Casimir bounds for Mn₈ as an 8-site fragment of the square lattice

Sites 1, 3, 6, 7, 8 are Mn⁴⁺ (s = 3/2); sites 2, 4 are Mn³⁺ (s = 2); site 5 is Mn²⁺ (s = 5/2). H = Σ J Sᵢ·Sⱼ over 10 bonds (model values, cm⁻¹):
J = 30 on 1–2, 1–4, 2–3, 4–7
J = −20 on 3–6, 7–8
J = 10 on 2–5, 4–5
J = −4 on 5–6, 5–8
Bound E₀, the lowest of its 153,600 energies, by splitting H into solvable pieces.

Bounds are rounded outwards (lower ones down, upper ones up). Gaps, the slack and its shares come from the printed numbers.

If H is a sum of pieces, E₀ is at least the sum of their lowest eigenvalues. S(A) sums the spins on the sites A, so S(A)² = Σ s(s+1) + 2Σ Sᵢ·Sⱼ. Two such spins of sizes a and b, coupled to c (written a ⊗ b → c), have S(A)·S(B) = [c(c+1) − a(a+1) − b(b+1)]/2. Images are under (2 4)(3 7)(6 8).

Minimizing each bond, E₀ ≥ −4×30×(3/2)×(2 + 1) − 2×10×2×(5/2 + 1) − 2×20×(3/2)×(3/2) − 2×4×(3/2)×(5/2) = −800. That would need S₂·S(1,3,5) = −2×4.5 − 7 = −16, below its minimum −13.

A star is a site with some of its neighbours. A linear program shares the couplings among stars:
  10 S₂·S(1,3,5) ≥ −10×2×(11/2 + 1) = −130; likewise S₄·S(1,5,7)
  20 S₂·S(1,3) ≥ −20×2×(3 + 1) = −160; likewise S₄·S(1,7)
  −20 S₃·S₆ ≥ −20×(3/2)×(3/2) = −45; likewise S₇·S₈
  −4 S₅·S₆ ≥ −4×(5/2)×(3/2) = −15; likewise S₅·S₈
Pairs in several pieces get their full J: 20 + 10 = 30 on 1–2, 2–3 (and pairs equivalent by symmetry). So E₀ ≥ −2×130 − 2×160 − 2×45 − 2×15 = −700. Bicliques such as S(1,5)·S(2,4) gain nothing.

Any state's mean energy bounds E₀ from above. A collinear state with 2, 4 down satisfies every bond and gives −4×90 − 2×50 − 2×45 − 2×15 = −580. In a coupled state Sᵢ acts as gᵢS(A) (projection theorem), with g = 1 at first. Joining A to B adds the energy K times the product S(A)·S(B), where K = Σ J gᵢgⱼ over the bonds between them:
  Align S(1,3,5) to 11/2: g = 3/11 for s = 3/2 and 5/11 for s = 5/2.
  Align S(6,8) to 3: g = 1/2.
  S(1,3,5) with S₂, 11/2 ⊗ 2 → 7/2: product (15.75 − 35.75 − 6)/2 = −13, K = 2×30×(3/11) + 10×(5/11) = 230/11, energy −2990/11; g scales by (35.75 − 13)/15.75 = 13/9 and −4/9.
  S(1,2,3,5) with S₇, 7/2 ⊗ 3/2 → 5: product (30 − 15.75 − 3.75)/2 = 5.25, K = 0, energy 0; g scales by (15.75 + 5.25)/30 = 7/10 and 3/10.
  S(1,2,3,5,7) with S₄, 5 ⊗ 2 → 3: product (12 − 30 − 6)/2 = −12, K = 30×(91/330) + 10×(91/198) + 30×(3/10) = 2165/99, energy −8660/33; g scales by (30 − 12)/12 = 3/2 and −1/2.
  S(1…5,7) with S(6,8), 3 ⊗ 3 → 6: product (42 − 12 − 12)/2 = 9, K = −20×(91/220)×(1/2) − 2×4×(1/2)×(91/132) − 20×(9/20)×(1/2) = −376/33, energy −1128/11.
So E₀ ≤ −2990/11 − 8660/33 − 1128/11 = −21014/33, with S = 6.

method | certified E₀ | relative gap to −659.37
10 bonds | ≥ −800.00 | 21%
+ 24 stars | ≥ −700.00 | 6.2%
+ 3 bicliques | ≥ −700.00 | 6.2%
+ mixtures of S(A)², S(B)², S(A)·S(B) (0.1 s) | ≥ −700.00 | 6.2%
SDP, ⟨O†O⟩ ≥ 0 for O linear in the spins (16 moments, <0.1 s) | ≥ −909.95 | 38%
SDP, O quadratic (230 moments, <0.1 s) | ≥ −660.78 | 0.21%
collinear | ≤ −580.00 | 12%
coupled | ≤ −636.78 | 3.4%
matrix-product state (56 multiplets kept, S = 6, 0.6 s) | ≤ −659.37 | 0

Uncertified ⟨Sᵢ·Sⱼ⟩, averaged over images, in the matrix-product state (coupled state in brackets): −3.56 (−3.43) on 1–2, −3.78 (−3.57) on 2–3, −5.24 (−5.71) on 2–5, 2.12 (1.94) on 3–6, 3.67 (3.10) on 5–6. The last split's slack, −659.37 + 700 = 40.63, divides among its pieces by how far their means in that state (from unrounded correlations) exceed their minima:
piece | mean | minimum | share with images
20 S₂·S(1,3) | −146.8 | −160 | 65%
10 S₂·S(1,3,5) | −125.8 | −130 | 21%
−20 S₃·S₆ | −42.4 | −45 | 13%
−4 S₅·S₆ | −14.70 | −15 | 1%